Raising a lower bound a few operators at a time: two C–H σ bonds and one lone pair of the molecule CH₅NO (SMILES CNO)

The molecule CH₅NO (SMILES CNO). Bond lengths in Å: C–H4, C–H6 1.09. We keep 6 electrons in 5 localized RHF/6-31G orbitals, and freeze the other 20. Filled in the mean field: 1 = σ(C–H4), 2 = σ(C–H6), 3 = sp(N). Empty: 4 = σ*(C–H6), 5 = σ*(C–H4).

Let a_p and b_p remove an up and a down electron from orbital p, and E_pq = a_p†a_q + b_p†b_q. Then H = Σ h_pq E_pq + ½ Σ (pq|rs) (E_pq E_rs − δ_qr E_ps) is defined by these rounded integrals, with h_pq = h_qp and (pq|rs) = (qp|rs) = (rs|pq). Any others are set to zero. That can drop small repulsion integrals, apart from their mean field, which we add to h. With that and the rounding, this H is only a model of the active space. Energies are in millihartree.
h11 = −2656, h22 = −2697, h33 = −2305, h44 = −1825, h55 = −1798, h12 = −136, h13 = 69, h14 = −43, h15 = −251, h23 = −24, h24 = −234, h25 = −34, h34 = −2, h35 = 10, h45 = −9
(11|11) = 686, (11|22) = 409, (11|33) = 249, (11|44) = 415, (11|55) = 631, (22|22) = 685, (22|33) = 269, (22|44) = 634, (22|55) = 415, (33|33) = 759, (33|44) = 268, (33|55) = 260, (44|44) = 634, (44|55) = 420, (55|55) = 629
(12|12) = 18, (13|13) = 2, (14|14) = 21, (15|15) = 157, (24|24) = 158, (25|25) = 20, (34|34) = 3, (35|35) = 9, (45|45) = 21
(11|12) = 20, (11|13) = 4, (11|14) = 7, (11|15) = −2, (11|24) = 97, (11|25) = 28, (11|34) = 7, (11|35) = −29, (11|45) = 7, (22|12) = 20, (22|13) = −6, (22|14) = 29, (22|15) = 96, (22|23) = −12, (22|24) = −4, (22|25) = 8, (22|34) = 10, (22|35) = −10, (22|45) = 8, (33|12) = −6, (33|13) = −5, (33|14) = −7, (33|15) = 39, (33|23) = 6, (33|24) = 31, (33|25) = −11, (33|34) = −25, (33|35) = 54, (33|45) = −15, (44|12) = 13, (44|13) = −6, (44|14) = 22, (44|15) = 101, (44|23) = −11, (44|24) = −14, (44|25) = 3, (44|34) = 12, (44|35) = −10, (44|45) = 2, (55|12) = 13, (55|13) = 4, (55|14) = 3, (55|15) = −11, (55|24) = 101, (55|25) = 20, (55|34) = 5, (55|35) = −28
(12|14) = 17, (12|15) = 7, (12|24) = 8, (12|25) = 17, (12|45) = 15, (13|14) = 2, (13|15) = −13, (13|24) = −3, (13|25) = 2, (13|45) = 2, (14|15) = 3, (14|23) = −2, (14|24) = −5, (14|25) = 15, (14|45) = 18, (15|24) = 41, (15|25) = −5, (15|35) = 7, (15|45) = −5, (23|24) = 5, (23|45) = −2, (24|25) = 4, (24|34) = −5, (24|35) = −4, (24|45) = −6, (25|35) = −2, (25|45) = 18, (34|35) = −3

E₀ is the lowest energy of this finite-basis H for N↑ = 3 up and N↓ = 3 down electrons. Write u_p = a_p†a_p and d_p = b_p†b_p for the occupations. ⟨H⟩ is linear in the moments, the expectation values of normal-ordered products, which make up the reduced density matrices (RDMs). As H is real, we can take the state to be real, so that a product and its adjoint have the same moment. We also average every state over exchanging up and down, so that ⟨d1⟩ = ⟨u1⟩ and so on. Minimizing ⟨H⟩ over all values of the moments that meet a chosen set of necessary conditions is a semidefinite program, and gives a lower bound (the variational 2-RDM method, or bootstrap).

The N-representability conditions that we impose are:
- Sum rules: ⟨(N↑ − 3)X⟩ = ⟨(N↓ − 3)X⟩ = 0, where X is 1, a_p†a_q or b_p†b_q.
- Box bounds: a product of occupations has a moment between 0 and 1, and any other moment is within ±0.5.
- ⟨A†A⟩ ≥ 0 for each single operator A that is a product of one or two creators or annihilators.
- The square O†O has ⟨O†O⟩ ≥ 0 for every real combination O of the operators in a chosen basis, so that their moment matrix ⟨A†B⟩ is positive semidefinite. It has a block for each way of changing N↑ and N↓, up to exchanging them: a†a (with b†b and 1), a†b, aa, ba, a†a†, a†b†, a and a†. Complete blocks give the P (pair), Q (hole pair) and G (particle–hole) conditions.

This H is small enough to diagonalize, so we do that first. To make a trial state, we take the main kets of the exact lowest state, and optimize and round their amplitudes. This trial state, which we don't normalize, gives an upper bound. In its kets, pq creates the singlet pair a_p†b_q† + a_q†b_p†, and pp creates a_p†b_p†.
ψ = 500|11 22 33⟩ − 46|11 33 44⟩ − 46|22 33 55⟩ + 6|12 33 45⟩ + 5|33 44 55⟩ − 4|11 33 55⟩ − 4|12 33 44⟩ − 4|12 33 55⟩ − 4|15 24 33⟩ − 4|22 33 44⟩ + 3|13 22 55⟩ − 2|11 23 44⟩
Its energy is U ≈ −9549.942, and its correlation energy, counted from its first ket, is 32. The orbitals hold 1.98, 1.98, 2.00, 0.02 and 0.02 electrons. By the gap we mean U minus the lower bound, and by a gain or loss a rise or fall of the lower bound. We also solve with complete blocks beforehand, and use that bound and E₀ to judge our progress and decide when to stop.

We start from 75 operators, and add 11 by a quick search that, after each solve, takes the candidate with the highest estimated gain per operator. That gives this basis:
Complete blocks: a†b, ba, a†b†
Block a†a: b1†b3, b1†b5, b3†b1, b3†b2, b3†b4, b3†b5, b4†b2, d4, b4†b5
Block a†a†: a1†a4†, a2†a5†
The bound is then −9607.2.

At each step we look for single operators or small groups that would rule out the current minimizer, and shortlist them, mainly by cheap estimates that use ψ. We try each candidate by solving again, and keep the one that raises the bound most per operator. Those that we show or work through are picked afterwards: the winner, and a sample that favours large gains and violations. Choices are made before rounding, and ties or very near ties are broken arbitrarily. Gains, losses and computed bounds follow from the rounded gaps, so a very small gain or loss shows as zero. Moments, matrix entries, weights and other diagnostics are each rounded from unrounded values, so they can disagree in the last digits, or show as zero when small. Numbers are computed in floating point unless they are called proved. Proved bounds are rounded outwards, and the windows between them come from the printed numbers, as do percentages. By the minimizer we mean the optimal moments, taken near their analytic centre if they aren't unique.

The dual solution is a certificate: it writes ⟨H⟩ as the bound plus nonnegative terms, such as weighted squares. A term's slack is its value in ψ, so the slacks add up to the gap and show where the bound, or ψ, falls short. In a tight certificate, an operator's square can therefore have a large weight only if the operator nearly annihilates ψ. A certificate's split into squares isn't unique, so squares that we quote in different places can come from different splits.

Step 1. The gap is 57.3. We try 29 candidates, and show 10.
Terms with most slack, taking at most one from each block: the square of b1†b5 + 0.42 b4†b5 + 0.21 b4†b2 + 0.18 b3†b4 + … with weight 260 has 13; 12(0.5 + ⟨u5a2†a4⟩) has 6.
(a) The minimizer has ⟨u5a2†a3⟩ = −0.50 (0.00 in ψ; coefficient 8 in ⟨H⟩, counting every term with this moment), ⟨u2⟩ = 0.98, ⟨u3⟩ = 1.00, ⟨u5⟩ = 0.02, ⟨u2u5⟩ = 0.02, ⟨u3u5⟩ = 0.02 and ⟨a2†a3⟩ = 0.00. For O = a2†a5† + a3†a5†,
⟨O†O⟩ = [1 − ⟨u2⟩ − ⟨u5⟩ + ⟨u2u5⟩] + [1 − ⟨u3⟩ − ⟨u5⟩ + ⟨u3u5⟩] + 2[⟨u5a2†a3⟩ − ⟨a2†a3⟩] = 0.02 + 0.00 − 1.00 = −0.98, against 0.01 in ψ.
Adding a3†a5† gains 4.0.
(b) The minimizer has ⟨u5a2†a4⟩ = −0.5 (0.00 in ψ; coefficient 332 in ⟨H⟩) and ⟨u4u5⟩ = 0. For O = a5a2 + a5a4,
⟨O†O⟩ = ⟨u2u5⟩ + ⟨u4u5⟩ + 2⟨u5a2†a4⟩ = 0.02 + 0.00 − 1.00 = −0.98, against 0.01 in ψ.
Adding a5a2 and a5a4 gains 6.0.
Gains from other candidates: d1, b2†b3 and d5 → 14.1; b1†b2 → 13.8; b2†b5 → 19.7; b4†b1 → 3.9; b5†b4 → 4.8; a5a2, a4a3 and a5a4 → 9.8; a1†a2† → 6.0; a3†a4†, a3†a5† and a4†a5† → 13.4.
We keep b2†b5, which moves an electron from σ*(C–H4) to σ(C–H6). Since b2†b5 puts an electron into the nearly full σ(C–H6), it nearly annihilates ψ, and its square averages to only 0.0004 there. The new certificate has b2†b5 in the square of b2†b5 + 0.5 b3†b2 − 0.19 d4 − 0.04 b3†b5 + …, with weight 109, and its cross terms with b2†b5 supply all of the coefficient 8 of ⟨u5a2†a3⟩ in ⟨H⟩.

If a square averages to −v at the minimizer, forcing it up to zero should raise the bound by about kv²/2, where k is its stiffness. A new operator often gains more than that, since it allows other squares too. One extra solve gives the stiffness of every square: 1/k = gᵀ(∇²Φ)⁻¹g, where g is the gradient of that average with respect to the independent moments, and Φ = −μ Σ log det is the interior-point solver's barrier, summed over the blocks and scalar inequalities, at the central path's point with μ = gap/200. These estimates can be a poor guide, so we leave them out at steps where box bounds account for much of the gap, and out of a step's table, or its set of worked examples, if that has an estimate far above the gap.

Step 2. The gap is 37.6. We try 30 candidates, and show 9.
Slack in each block or other part of the certificate, leaving out any that rounds to zero: box bounds 8.0, single operators 0.2, a†a 10.4, a†b 7.1, ba 1.4, a†a† 1.3, a†b† 9.2.
Terms with most slack: the square of b1†b5 + 0.14 b4†b2 − 0.1 b3†b5 − 0.1 b3†b1 + … with weight 381 has 10; the square of a1†b2† + a2†b1† + 0.88 a2†b2† + 0.75 a1†b1† + … with weight 173 has 5; 8.0(0.5 + ⟨a1†a3†a4a2⟩) has 4.0.
(a) The minimizer has ⟨a1†a2†a5a4⟩ = 0.134 (0.01 in ψ; coefficient −104 in ⟨H⟩), ⟨a1†b1†b5a5⟩ = −0.133 (−0.09 in ψ; coefficient 314 in ⟨H⟩), ⟨u1⟩ = 0.98, ⟨u2⟩ = 0.98, ⟨u5⟩ = 0.018, ⟨u1u5⟩ = 0.000, ⟨u2u4⟩ = 0.00 and ⟨a1†b4†b2a5⟩ = 0. For O = b1†b5 + 0.1 a5†a1 + 0.1 b4†b2,
⟨O†O⟩ = [⟨u5⟩ − ⟨u1u5⟩] + 0.01[⟨u1⟩ − ⟨u1u5⟩] + 0.01[⟨u2⟩ − ⟨u2u4⟩] + 0.2⟨a1†b1†b5a5⟩ − 0.2⟨a1†a2†a5a4⟩ + 0.02⟨a1†b4†b2a5⟩ = 0.0180 + 0.0098 + 0.0098 − 0.0266 − 0.0268 + 0.0000 = −0.0158, against 0.0090 in ψ.
Adding a5†a1 would give the enlarged matrix the lowest eigenvalue −0.018, whose eigenvector's square has stiffness 94000, which suggests a gain of 15. It gains 10.5.
(b) The minimizer has ⟨a2†a5†a4a3⟩ = −0.5 (0.00 in ψ; coefficient 8 in ⟨H⟩), ⟨u3⟩ = 1.00, ⟨u4⟩ = 0.02, ⟨u2u5⟩ = 0.02 and ⟨u3u4⟩ = 0.02. For O = a2†a5† + a3†a4†,
⟨O†O⟩ = [1 − ⟨u2⟩ − ⟨u5⟩ + ⟨u2u5⟩] + [1 − ⟨u3⟩ − ⟨u4⟩ + ⟨u3u4⟩] + 2⟨a2†a5†a4a3⟩ = 0.02 + 0.00 − 1.00 = −0.98, against 0.01 in ψ.
Adding a3†a4† would give eigenvalue −0.49 and stiffness 360, so we expect 43, except that a gain can't exceed the gap. It gains 4.0.
(c) The minimizer has ⟨a2†b2†b4a4⟩ = −0.133 (−0.09 in ψ; coefficient 316 in ⟨H⟩), ⟨u4⟩ = 0.018, ⟨u2u4⟩ = 0.000 and ⟨a1†b4†b2a5⟩ = 0. For O = a2†a4 + b1†b5 + 0.3 b4†b2,
⟨O†O⟩ = [⟨u4⟩ − ⟨u2u4⟩] + [⟨u5⟩ − ⟨u1u5⟩] + 0.09[⟨u2⟩ − ⟨u2u4⟩] + 2⟨a1†b4†b2a5⟩ + 0.6⟨a2†b2†b4a4⟩ − 0.6⟨a1†a2†a5a4⟩ = 0.018 + 0.018 + 0.088 + 0.000 − 0.080 − 0.080 = −0.036, against 0.050 in ψ.
Adding a2†a4 would give eigenvalue −0.024 and stiffness 8000, so we expect 2.3. It gains 10.6.
Gains from other candidates: a4†a2 → 6.8; b1†b4 → 0.9; b2†b4 → 5.9; b4†b1 → 6.0; b5†b3 → 2.0; a5a2 and a4a3 → 3.9.
We keep a2†a4, which moves an electron from σ*(C–H6) to σ(C–H6). To see why a2†a4 and b4†b2 go together, note that a2†a4|11 33 44⟩ = b4†b2|11 22 33⟩. These kets have amplitudes −46 and 500 in ψ, so they cancel in a2†a4 + 0.092 b4†b2. Its square averages to 0.00054 in ψ, against 0.0089 for a2†a4 alone. The new certificate has a2†a4 in the square of a2†a4 + 0.44 b1†b5 + 0.14 b4†b2 − 0.07 b3†b5 + …, with weight 847, and its cross terms with a2†a4 supply 234 of the coefficient 316 of ⟨a2†b2†b4a4⟩ in ⟨H⟩.

Step 3. The gap is 27.02. We try 30 candidates, and show 8.
Slack by part: box bounds 8.0, single operators 0.4, a†a 4.4, a†b 5.8, ba 2.3, a†a† 1.3, a†b† 4.8.
Terms with most slack: the square of a2†a4 + 0.47 b1†b5 + 0.14 b4†b2 + 0.06 b4†b5 + … with weight 824 has 4.1; 8.0(0.5 + ⟨a1†a3†a4a2⟩) has 4.0; 8.0(0.5 + ⟨a2†a5†a4a3⟩) has 4.0.
(a) The minimizer has ⟨a1†b2†b4a5⟩ = −0.121 (−0.02 in ψ; coefficient 164 in ⟨H⟩), ⟨u1⟩ = 0.98, ⟨u2⟩ = 0.98, ⟨u4⟩ = 0.015, ⟨u1u5⟩ = 0.00, ⟨u2u4⟩ = 0.000, ⟨a1†a4†a5a2⟩ = 0.01 and ⟨a2†b2†b4a4⟩ = −0.111. For O = a2†a4 + 0.1 b4†b2 + 0.1 b5†b1,
⟨O†O⟩ = [⟨u4⟩ − ⟨u2u4⟩] + 0.01[⟨u2⟩ − ⟨u2u4⟩] + 0.01[⟨u1⟩ − ⟨u1u5⟩] + 0.2⟨a2†b2†b4a4⟩ + 0.2⟨a1†b2†b4a5⟩ − 0.02⟨a1†a4†a5a2⟩ = 0.0150 + 0.0098 + 0.0098 − 0.0222 − 0.0242 − 0.0002 = −0.0120, against 0.0066 in ψ.
Adding b5†b1 gains 6.45.
(b) The minimizer has ⟨a2†a5†a4a3⟩ = −0.5 (0.00 in ψ; coefficient 8 in ⟨H⟩), ⟨u3⟩ = 1.00, ⟨u5⟩ = 0.02, ⟨u2u5⟩ = 0.02 and ⟨u3u4⟩ = 0.02. For O = a2†a5† + a3†a4†,
⟨O†O⟩ = [1 − ⟨u2⟩ − ⟨u5⟩ + ⟨u2u5⟩] + [1 − ⟨u3⟩ − ⟨u4⟩ + ⟨u3u4⟩] + 2⟨a2†a5†a4a3⟩ = 0.02 + 0.01 − 1.00 = −0.97, against 0.01 in ψ.
Adding a3†a4† gains 4.00.
(c) The minimizer has ⟨u3u5⟩ = 0.02. For O = a2†a4 − a3†a5,
⟨O†O⟩ = [⟨u4⟩ − ⟨u2u4⟩] + [⟨u5⟩ − ⟨u3u5⟩] + 2⟨a2†a5†a4a3⟩ = 0.02 + 0.00 − 1.00 = −0.98, against 0.01 in ψ.
Adding a3†a5 gains 3.99.
Gains from other candidates: a1†a4, a2†a3 and a4†a5 → 7.97; b2†b4 → 5.72; b5†b4 → 4.01; a5a2 and a4a3 → 3.88; a2†a3† → 0.33.
We keep b5†b1, which moves an electron from σ(C–H4) to σ*(C–H4). The new certificate has b5†b1 in the square of a2†a4 + 0.34 b1†b5 + 0.13 b4†b2 + 0.05 b5†b1 + …, with weight 963, and its cross terms with b5†b1 supply 103 of the coefficient 164 of ⟨a1†b2†b4a5⟩ in ⟨H⟩.

Step 4. The gap is 20.57. We try 29 candidates.
The off-diagonal moments that lower the minimizer's energy most, relative to ψ, are ⟨a1†a2†a5a4⟩ = 0.11 (0.01 in ψ; coefficient −104 in ⟨H⟩), ⟨a1†b1†b5a5⟩ = −0.122 (−0.091 in ψ; coefficient 314 in ⟨H⟩), ⟨a1†b2†b4a5⟩ = −0.051 (−0.020 in ψ; coefficient 164 in ⟨H⟩) and ⟨a1†a3†a4a2⟩ = −0.5 (0.00 in ψ; coefficient 8 in ⟨H⟩).
As a check, we then solve for each operator not yet in block a†a, with these gains: the constant → 0.00; u1 → 0.00; a1†a2 → 0.00; a1†a3 → 0.10; a1†a4 → 0.15; a1†a5 → 3.68; a2†a1 → 0.05; u2 → 0.00; a2†a3 → 0.00; a2†a5 → 0.09; a3†a1 → 0.19; a3†a2 → 0.02; u3 → 0.00; a3†a4 → 0.03; a3†a5 → 4.01; a4†a1 → 0.00; a4†a2 → 0.50; a4†a3 → 0.00; u4 → 0.01; a4†a5 → 0.00; a5†a1 → 6.03; a5†a2 → 0.02; a5†a3 → 0.03; a5†a4 → 0.02; u5 → 0.02; d1 → 0.02; b1†b2 → 0.05; b1†b4 → 0.21; b2†b1 → 4.17; d2 → 0.01; b2†b3 → 4.08; b2†b4 → 7.20; d3 → 0.00; b4†b1 → 5.21; b4†b3 → 0.06; b5†b2 → 0.01; b5†b3 → 2.54; b5†b4 → 4.01; d5 → 0.01.
The best of these is also the best of our candidates. We keep b2†b4, which moves an electron from σ*(C–H6) to σ(C–H6). Since b2†b4 puts an electron into the nearly full σ(C–H6), it nearly annihilates ψ, and its square averages to only 0.0089 there. The new certificate has b2†b4 in the square of a2†a4 + 0.38 b2†b4 + 0.17 b1†b5 − 0.014 b3†b5 + …, with weight 761, and its cross terms with b2†b4 supply all of the coefficient 8 of ⟨a2†a5†a4a3⟩ in ⟨H⟩.

Step 5. The gap is 13.37. We try 29 candidates, and show 5.
(a) The minimizer has ⟨a1†a3†a4a2⟩ = −0.5 (0.00 in ψ; coefficient 8 in ⟨H⟩), ⟨u1⟩ = 0.99, ⟨u2⟩ = 0.99, ⟨u1u4⟩ = 0.00 and ⟨u2u3⟩ = 0.99. For O = b3†b2 − 0.4 b4†b1,
⟨O†O⟩ = [⟨u2⟩ − ⟨u2u3⟩] + 0.16[⟨u1⟩ − ⟨u1u4⟩] + 0.8⟨a1†a3†a4a2⟩ = 0.00 + 0.16 − 0.40 = −0.24, against 0.16 in ψ.
Adding b4†b1 gains 4.31.
(b) The minimizer has ⟨u1u3⟩ = 0.99 and ⟨u2u4⟩ = 0. For O = a4a2 + 0.4 a3a1,
⟨O†O⟩ = ⟨u2u4⟩ + 0.16⟨u1u3⟩ + 0.8⟨a1†a3†a4a2⟩ = 0.00 + 0.16 − 0.40 = −0.24, against 0.16 in ψ.
Adding a3a1 and a4a2 gains 3.91.
Gains from other candidates: a5†a1 → 4.06; b2†b1 → 4.11; a1†a3† and a2†a4† → 4.01.
We keep b4†b1, which moves an electron from σ(C–H4) to σ*(C–H6).

Step 6. The gap is 9.06. We try 30 candidates, and show 10.
Slack by part: single operators 0.4, a†a 5.4, a†b 1.1, ba 0.9, a†a† 0.1, a†b† 1.2.
(a) The minimizer has ⟨a1†a5†a4a3⟩ = 0.005 (0.000 in ψ; coefficient 8 in ⟨H⟩) and ⟨u4u5⟩ = 0.010 (0.000 in ψ). For A = b3†b1 and B = b5†b4,
⟨A†A⟩ = ⟨u1⟩ − ⟨u1u3⟩ = 0.0003
⟨A†B⟩ = ⟨a1†a5†a4a3⟩ = 0.0047, ⟨B†B⟩ = ⟨u4⟩ − ⟨u4u5⟩ = 0.002
So O = A − 0.9B has ⟨O†O⟩ = −0.0065, against 0.0074 in ψ.
Adding b5†b4 would give eigenvalue −0.0056 and stiffness 2500, so we expect 0.04. It gains 0.14.
(b) The minimizer has ⟨a1†a2†a5a4⟩ = 0.08 (0.01 in ψ; coefficient −104 in ⟨H⟩). For A = b1†b5, B = a2†a4, C = a5†a1 and D = b4†b2,
⟨A†A⟩ = ⟨u5⟩ − ⟨u1u5⟩ = 0.012
⟨A†B⟩ = ⟨a1†b4†b2a5⟩ = 0.006, ⟨B†B⟩ = ⟨u4⟩ − ⟨u2u4⟩ = 0.012
⟨A†C⟩ = ⟨a1†b1†b5a5⟩ = −0.106, ⟨B†C⟩ = −⟨a1†a2†a5a4⟩ = −0.080, ⟨C†C⟩ = ⟨u1⟩ − ⟨u1u5⟩ = 0.99
⟨A†D⟩ = −⟨a1†a2†a5a4⟩ = −0.080, ⟨B†D⟩ = ⟨a2†b2†b4a4⟩ = −0.093, ⟨C†D⟩ = ⟨a1†b4†b2a5⟩ = 0.01, ⟨D†D⟩ = ⟨u2⟩ − ⟨u2u4⟩ = 0.99
So O = A + 0.9B + 0.2C + 0.2D has ⟨O†O⟩ = −0.024, against 0.023 in ψ.
Adding a5†a1 would give eigenvalue −0.017 and stiffness 25000, so we expect 3.6. It gains 3.87.
(c) The minimizer has ⟨u2a3†a5⟩ = −0.004 (0.000 in ψ; coefficient −40 in ⟨H⟩) and ⟨u2u5⟩ = 0.003 (0.009 in ψ). For A = a2†a3† and B = a2†a5†,
⟨A†A⟩ = 1 − ⟨u2⟩ − ⟨u3⟩ + ⟨u2u3⟩ = 0.000
⟨A†B⟩ = −⟨a3†a5⟩ + ⟨u2a3†a5⟩ = −0.0066, ⟨B†B⟩ = 1 − ⟨u2⟩ − ⟨u5⟩ + ⟨u2u5⟩ = 0.002
So O = A + 0.9B has ⟨O†O⟩ = −0.010, against 0.0071 in ψ.
Adding a2†a3† would give eigenvalue −0.0068 and stiffness 4200, so we expect 0.10. It gains 0.08.
Gains from other candidates: a1†a5 and a4†a2 → 5.03; a1†a5, a4†a2 and a5†a1 → 5.26; a3†a5 → 0.04; a4†a2 → 1.96; d5 → 0.11; a1†a5† → 0.09; a2†a4† → 0.04.
We keep a5†a1, which moves an electron from σ(C–H4) to σ*(C–H4). Note that b1†b5|22 33 55⟩ = a5†a1|11 22 33⟩. These kets have amplitudes −46 and 500 in ψ, so they cancel in b1†b5 + 0.092 a5†a1. Its square averages to 0.00056 in ψ, against 0.0090 for b1†b5 alone. The new certificate has a5†a1 in the square of a2†a4 + 0.68 b1†b5 + 0.22 b2†b4 + 0.08 a5†a1 + …, with weight 344, and its cross terms with a5†a1 supply −57 of the coefficient −104 of ⟨a1†a2†a5a4⟩ in ⟨H⟩.

Step 7. The gap is 5.19. We try 29 candidates, and show 13.
Slack by part: single operators 0.5, a†a 1.8, a†b 0.6, ba 0.9, a†b† 1.4.
Terms with most slack: the square of a2†a4 + 0.22 b1†b5 + 0.11 b2†b4 + 0.1 b4†b2 + … with weight 1178 has 1.2; the square of a1†b5† + a5†b1† − 0.4 a1†b1† + 0.12 a2†b2† + … with weight 272 has 0.5.
(a) The minimizer has ⟨a1†b2†b4a5⟩ = −0.046 (−0.020 in ψ; coefficient 164 in ⟨H⟩) and ⟨a1†a4†a5a2⟩ = −0.0019 (−0.0036 in ψ; coefficient −104 in ⟨H⟩). For A = b1†b5, B = b2†b4, C = a4†a2 and D = a5†a1,
⟨A†A⟩ = ⟨u5⟩ − ⟨u1u5⟩ = 0.0102
⟨A†B⟩ = −⟨a1†a4†a5a2⟩ = 0.0019, ⟨B†B⟩ = ⟨u4⟩ − ⟨u2u4⟩ = 0.012
⟨A†C⟩ = ⟨a1†b2†b4a5⟩ = −0.046, ⟨B†C⟩ = ⟨a2†b2†b4a4⟩ = −0.097, ⟨C†C⟩ = ⟨u2⟩ − ⟨u2u4⟩ = 0.99
⟨A†D⟩ = ⟨a1†b1†b5a5⟩ = −0.096, ⟨B†D⟩ = ⟨a1†b2†b4a5⟩ = −0.046, ⟨C†D⟩ = −⟨a1†a4†a5a2⟩ = 0.00, ⟨D†D⟩ = ⟨u1⟩ − ⟨u1u5⟩ = 0.99
So O = A + 0.9B + 0.1C + 0.1D has ⟨O†O⟩ = −0.011, against 0.0004 in ψ.
Adding a4†a2 would give eigenvalue −0.0078 and stiffness 50000, so we expect 1.5. It gains 1.31.
(b) The minimizer has ⟨u3u4⟩ = 0.0118 (0.0092 in ψ). For A = a3†a4, B = a2†a4 and C = b4†b2,
⟨A†A⟩ = ⟨u4⟩ − ⟨u3u4⟩ = 0.00001
⟨A†B⟩ = −⟨u4a2†a3⟩ = 0.0001, ⟨B†B⟩ = ⟨u4⟩ − ⟨u2u4⟩ = 0.0118
⟨A†C⟩ = ⟨a2†b3†b4a4⟩ = 0.0109, ⟨B†C⟩ = ⟨a2†b2†b4a4⟩ = −0.097, ⟨C†C⟩ = ⟨u2⟩ − ⟨u2u4⟩ = 0.99
So O = A − 0.4B − 0.05C has ⟨O†O⟩ = −0.00068, against 0.00017 in ψ.
Adding a3†a4 would give eigenvalue −0.0014 and stiffness 51000, so we expect 0.05. It gains 0.13.
Gains from other candidates: a1†a2 → 0.03; a1†a3 → 0.03; a1†a5 → 1.25; u5 → 0.04; b1†b2 → 0.32; b2†b1 → 0.15; b5†b4 → 0.16; a4a2 and a5a4 → 0.28; a1†a2† and a1†a5† → 0.31; a1†a3† and a2†a4† → 0.13; a3†a5† → 0.04.
We keep a4†a2, which moves an electron from σ(C–H6) to σ*(C–H6). Note that b2†b4|11 33 44⟩ = a4†a2|11 22 33⟩. These kets have amplitudes −46 and 500 in ψ, so they cancel in b2†b4 + 0.092 a4†a2. Its square averages to 0.00054 in ψ, against 0.0089 for b2†b4 alone. The new certificate has a4†a2 in the square of a2†a4 + 0.87 b1†b5 + 0.54 b2†b4 + 0.08 a4†a2 + …, with weight 417, and its cross terms with a4†a2 supply 61 of the coefficient 164 of ⟨a1†b2†b4a5⟩ in ⟨H⟩.

Step 8. The gap is 3.88. We try 29 candidates, and show 11.
Slack by part: single operators 0.51, a†a 0.74, a†b 0.36, ba 1.06, a†a† 0.14, a†b† 1.07.
Terms with most slack: the square of b5a1 + b1a5 − 0.82 b5a5 + 0.43 b4a4 + … with weight 105 has 0.34; the square of b1†b5 + 0.57 a2†a4 + 0.26 b2†b4 + 0.11 a5†a1 + … with weight 589 has 0.33.
(a) The minimizer has ⟨u4a2†a5⟩ = 0.0049 (0.000 in ψ; coefficient 36 in ⟨H⟩), ⟨u2u4⟩ = 0.0001 and ⟨u4u5⟩ = 0.004. For O = a4a2 + 0.7 a5a4,
⟨O†O⟩ = ⟨u2u4⟩ + 0.49⟨u4u5⟩ − 1.4⟨u4a2†a5⟩ = 0.0001 + 0.0020 − 0.0069 = −0.0048, against 0.00036 in ψ.
Adding a4a2 and a5a4 would give eigenvalue −0.0033 and stiffness 32000, so we expect 0.17. They gain 0.12.
(b) The minimizer has ⟨u4a2†a5⟩ = 0.005 (0.000 in ψ; coefficient 36 in ⟨H⟩). For A = a2†a4, B = a5†a4, C = b4†b2 and D = b5†b1,
⟨A†A⟩ = ⟨u4⟩ − ⟨u2u4⟩ = 0.0106
⟨A†B⟩ = −⟨u4a2†a5⟩ = −0.0049, ⟨B†B⟩ = ⟨u4⟩ − ⟨u4u5⟩ = 0.0069
⟨A†C⟩ = ⟨a2†b2†b4a4⟩ = −0.095, ⟨B†C⟩ = ⟨a2†b5†b4a4⟩ = 0.001, ⟨C†C⟩ = ⟨u2⟩ − ⟨u2u4⟩ = 0.99
⟨A†D⟩ = ⟨a1†b2†b4a5⟩ = −0.036, ⟨B†D⟩ = ⟨a1†b5†b4a5⟩ = 0.000, ⟨C†D⟩ = −⟨a1†a4†a5a2⟩ = 0.01, ⟨D†D⟩ = ⟨u1⟩ − ⟨u1u5⟩ = 0.99
So O = A + 0.5B + 0.1C + 0.04D has ⟨O†O⟩ = −0.0028, against 0.0029 in ψ.
Adding a5†a4 would give eigenvalue −0.0037 and stiffness 24000, so we expect 0.16. It gains 0.20.
Gains from other candidates: a1†a5 → 0.08; a2†a1 → 0.05; a3†a4 → 0.02; u4 → 0.11; b1†b2 → 0.20; b1†b4 → 0.13; b2†b1 → 0.13; b5†b4 → 0.20; a1†a2† and a1†a5† → 0.24.
We keep a5†a4, which moves an electron from σ*(C–H6) to σ*(C–H4).

Step 9. The gap is 3.68. We try 32 candidates, and show 5.
Off the diagonal, the energy is lowered most by ⟨a1†b2†b4a5⟩ = −0.037 (−0.020 in ψ; coefficient 164 in ⟨H⟩), ⟨d1a2†a4⟩ = −0.006 (0.000 in ψ; coefficient 388 in ⟨H⟩), ⟨a2†b2†b4a4⟩ = −0.0946 (−0.0912 in ψ; coefficient 316 in ⟨H⟩) and ⟨a1†b1†b5a5⟩ = −0.0945 (−0.0912 in ψ; coefficient 314 in ⟨H⟩).
Gains from some candidates: a1†a2 → 0.07; a3†a1 → 0.06; b2†b1 → 0.11; a1†a5† and a2†a3† → 0.11; a2†a3† and a2†a4† → 0.07.
A larger group can help where its members can't. So when progress is slow, we may also add many of a block's operators at once, and repeatedly drop those that the certificate needs least. Of the groups along the way that are small enough for one step (never over 14) and keep over 15% of the gain that the pruning starts with, we take the one that gains most per operator. Blocks that are hardly violated or lack fewer than four operators are left out. A dash means that the operators added gain too little to be worth pruning, or that pruning left no such group.
block | lowest eigenvalue if complete | missing operators | gain from all | group left by pruning | its gain | per operator
a†a | −0.014 | 34 | 2.37 | a1†a2, a2†a1, a4†a5, d1, b1†b2, b1†b4, b2†b1, d2, b5†b4, d5 | 1.72 | 0.17
aa | −0.0032 | 10 | 0.15 | – | – | –
a†a† | −0.012 | 8 | 0.37 | a1†a5†, a2†a4† | 0.15 | 0.075
We keep a1†a2, a2†a1, a4†a5, d1, b1†b2, b1†b4, b2†b1, d2, b5†b4 and d5.

Step 10. The gap is 1.957. We try 31 candidates, and show 8.
(a) The minimizer has ⟨u3u4⟩ = 0.0099 (0.0092 in ψ) and ⟨a1†b1†b5a5⟩ = −0.0936 (−0.0912 in ψ; coefficient 314 in ⟨H⟩). For A = a1†a5, B = b3†b4, C = b5†b1 and D = b4†b2,
⟨A†A⟩ = ⟨u5⟩ − ⟨u1u5⟩ = 0.00960
⟨A†B⟩ = ⟨a1†b4†b3a5⟩ = −0.00022, ⟨B†B⟩ = ⟨u4⟩ − ⟨u3u4⟩ = 0.00021
⟨A†C⟩ = ⟨a1†b1†b5a5⟩ = −0.0936, ⟨B†C⟩ = −⟨a1†a3†a5a4⟩ = −0.0020, ⟨C†C⟩ = ⟨u1⟩ − ⟨u1u5⟩ = 0.990
⟨A†D⟩ = ⟨a1†b2†b4a5⟩ = −0.0259, ⟨B†D⟩ = 0, ⟨C†D⟩ = −⟨a1†a4†a5a2⟩ = 0.005, ⟨D†D⟩ = ⟨u2⟩ − ⟨u2u4⟩ = 0.99
So O = A + 0.9B + 0.1C + 0.03D has ⟨O†O⟩ = −0.00044, against 0.00030 in ψ.
Adding a1†a5 would give eigenvalue −0.00067 and stiffness 150000, so we expect 0.034. It gains 0.186.
(b) The minimizer has ⟨u5⟩ = 0.0099 (0.0093 in ψ) and ⟨u4⟩ = 0.0101 (0.0092 in ψ). For A = a3†a5† and B = a3†a4†,
⟨A†A⟩ = 1 − ⟨u3⟩ − ⟨u5⟩ + ⟨u3u5⟩ = 0
⟨A†B⟩ = −⟨a4†a5⟩ + ⟨u3a4†a5⟩ = 0.00013, ⟨B†B⟩ = 1 − ⟨u3⟩ − ⟨u4⟩ + ⟨u3u4⟩ = 0.00006
So O = A − 0.8B has ⟨O†O⟩ = −0.00017, against 0.000038 in ψ.
Adding a3†a4† and a3†a5† would give eigenvalue −0.00015 and stiffness 630000, so we expect 0.007. They gain 0.016, and separately they gain 0.000 and 0.005.
(c) The minimizer has ⟨u5⟩ = 0.0099 (0.0093 in ψ). For A = a3†a5† and B = a2†a5†,
⟨A†A⟩ = 1 − ⟨u3⟩ − ⟨u5⟩ + ⟨u3u5⟩ = 0
⟨A†B⟩ = −⟨a2†a3⟩ + ⟨u5a2†a3⟩ = −0.00074, ⟨B†B⟩ = 1 − ⟨u2⟩ − ⟨u5⟩ + ⟨u2u5⟩ = 0.0095
So O = A + 0.1B has ⟨O†O⟩ = −0.000053, against 0.000031 in ψ.
Adding a3†a5† would give eigenvalue −0.000060 and stiffness 1900000, so we expect 0.003. It gains 0.005.
Gains from other candidates: u1 and u4 → 0.165; u2 and u5 → 0.173; a3†a1 → 0.016; a4†a1 → 0.035; a5†a3 → 0.068.
We keep a1†a5, which moves an electron from σ*(C–H4) to σ(C–H4). Note that a1†a5|22 33 55⟩ = b5†b1|11 22 33⟩. These kets have amplitudes −46 and 500 in ψ, so they cancel in a1†a5 + 0.092 b5†b1. Its square averages to 0.00056 in ψ, against 0.0090 for a1†a5 alone. The new certificate has a1†a5 in the square of a1†a5 + 0.59 b1†b5 + 0.51 a2†a4 − 0.27 b3†b5 + …, with weight 438.

In tables, O combines the new operators, and perhaps some already in the basis, so that its square has a negative average at the minimizer.

Steps 11 to 13, showing only what we keep:
step | gap | add | O | ⟨O†O⟩ | in ψ | gain
11 | 1.771 | u2 | u2 − d1 + 0.9 d4 − 0.7 d5 | −0.00067 | 0.0023 | 0.137
12 | 1.634 | u4 | u2 + u4 − d1 − d5 + 0.8 b1†b4 − 0.8 b2†b5 | −0.00063 | 0.0011 | 0.104
13 | 1.530 | a5†a3 | b1†b5 + 0.4 b3†b5 − 0.23 b2†b4 + 0.09 a5†a1 + 0.01 a5†a3 | −0.000079 | 0.00017 | 0.081

With 22 operators added, the bound is −9551.391 and the gap is 1.449. We stop here, because little is left to gain in this way.

To judge what completing one block would gain, we can add up kv²/2 over the negative eigenvectors that it would have at the last minimizer:
block | lowest eigenvalue | Σ kv²/2 | gain
a†a | −0.0014 | 0.029 | 0.137
aa | −0.00058 | 0.008 | 0.016
a†a† | −0.00062 | 0.012 | 0.048
Completing every block, which gives all of P, Q and G, would leave a gap of 1.109. Adding the T1 and T2 conditions as well, ⟨O†O + OO†⟩ ≥ 0 for every cubic O, would leave 0.138.

The sum-of-squares certificate for the conditions that we chose, rounded to rational numbers and verified in exact arithmetic, proves E₀ ≥ −9551.391. These are some of its main squares:
weight | operator | slack
821 | b1†b5 + 0.27 a1†a5 + 0.19 u4 − 0.17 d5 + … | 0.11
522 | a2†a4 + 0.62 b2†b4 + 0.43 a1†a5 + 0.18 d5 + … | 0.11
411 | a1†b5 + 0.5 a5†b5 + 0.4 a1†b1 − 0.28 a3†b1 + … | 0.10
375 | d1 + 0.94 d5 − 0.64 u2 − 0.5 u4 + … | 0.56
291 | a2†b4 − 0.3 a5†b5 + 0.28 a4†b4 − 0.26 a1†b1 + … | 0.07
208 | a2†b2† + 0.49 a1†b1† + 0.1 a4†b4† + 0.09 a2†b4† + … | 0.03
Note that d1|11 22 33⟩ = u2|11 22 33⟩. So this ket of ψ is annihilated by d1 − u2. Its square averages to 0.017 in ψ, against 1.0 for d1 alone.

With the trial state, we have proved −9551.391 ≤ E₀ ≤ −9549.942, a window of 1.449, or 4.5% of ψ's correlation energy. Our earlier diagonalization gave E₀ ≈ −9550.080, so the lower bound is off by 1.311 and the upper by 0.138.